Spectral gap of a quantum graph with eight vertices and eleven wires

The wires are AB, AC, BD, CH, FG of length 1; BG, CE, DF, EF, EG of length 2; AD of length 3. The Hamiltonian is −d²/dx², with ψ continuous and outgoing slopes that add up to zero at each vertex, so λ₁ = 0. Bound the gap λ₂. How far does it fall when a wire is cut at its midpoint?

Bounds are rounded outwards (lower ones down, upper ones up). Percentages and ratios come from the printed bounds.

Cutting CH disconnects the graph, so rearrangement compares it only with an interval of the same length 18 (Nicaise): λ₂ ≥ π²/324 ≥ 0.0304.

From above, take ψ linear on each wire, with A = 11, B = 6, C = 8, D = 6, E = −10, F = −10, G = −10, H = 10.

wire | ℓ | ∫ψ′² | ∫ψ | ∫ψ²
AB | 1 | 25 | 17/2 | 223/3
AC | 1 | 9 | 19/2 | 91
AD | 3 | 25/3 | 51/2 | 223
BD | 1 | 0 | 6 | 36
BG | 2 | 128 | −4 | 152/3
CE | 2 | 162 | −2 | 56
CH | 1 | 4 | 9 | 244/3
DF | 2 | 128 | −4 | 152/3
EF | 2 | 0 | −20 | 200
EG | 2 | 0 | −20 | 200
FG | 1 | 0 | −10 | 100
all | 18 | 1393/3 | −3/2 | 1163

With its mean removed, λ₂ ≤ (1393/3)/(1163 − (−3/2)²/18) = 1592/3987 ≤ 0.3993.

On all such functions, ∫ψ′² − 0.39∫ψ² has the diagonal (1.683, 1.98, 1.98, 1.053, 0.72, 1.35, 1.35, 0.87) and the off-diagonals −1.065 for ℓ = 1, −0.63 for ℓ = 2 and −0.5283 for ℓ = 3. Of its pivots 1.68, 1.31, 0.959, −1.77, 0.577, 1.32, 0.458, 0.073, one is negative, so these functions' gap exceeds 0.39. The rest of a general ψ vanishes at the vertices, adds its energy without a cross term, and costs at least π²/9. By Cauchy–Schwarz, 1/λ₂ ≤ 1/0.39 + 9/π², so λ₂ ≥ 0.2876. Dividing the wires into equal elements, the same two arguments give:

length | nodes | lower | upper | width/upper | time
1 | 15 | 0.347 | 0.360 | 3.6% | 2 ms
1/2 | 33 | 0.3490 | 0.3522 | 0.91% | 3 ms
1/4 | 69 | 0.34950 | 0.35029 | 0.23% | 6 ms
1/8 | 141 | 0.34961 | 0.34981 | 0.057% | 20 ms

On a wire of length ℓ, a solution of energy k² is fixed by its end values, which allows an exact count. The number of levels below k² is Σ⌊kℓ/π⌋ plus the number of negative Gaussian pivots of the vertex matrix with diagonal Σ cot kℓ and off-diagonals −1/sin kℓ.

Here every kℓ is below π, so only the pivots count.

k | pivots, A to H | count
0.5913 | 2.77, 2.23, 1.62, −3.71, 0.957, 2.10, 0.231, 0.00058 | 1
0.59131 | 2.77, 2.23, 1.62, −3.71, 0.957, 2.10, 0.230, −0.00019 | 2

The count alone gives 0.349635 ≤ λ₂ ≤ 0.349648, and its lower bound is 12 times the first one.

A cut only removes a constraint, so it cannot raise λ₂. The same count is repeated for each wire that lies on a loop.

cut | trial ψ at its vertices | new λ₂ ≥ | new λ₂ ≤ | change of midpoint
CE | 8, −10 | 0.14353 | 0.14354 | −59%
BG | 6, −10 | 0.19640 | 0.19641 | −44%
DF | 6, −10 | 0.18295 | 0.18296 | −48%
AB | 11, 6 | 0.22855 | 0.22856 | −35%
AD | 11, 6 | 0.29383 | 0.29385 | −16%
AC | 11, 8 | 0.12100 | 0.12101 | −65%
BD | 6, 6 | 0.32280 | 0.32281 | −7.7%
EF | −10, −10 | 0.27546 | 0.27547 | −21%
EG | −10, −10 | 0.28714 | 0.28715 | −18%
FG | −10, −10 | 0.34878 | 0.34879 | −0.24%

Among these, the largest fall is 65%, for AC.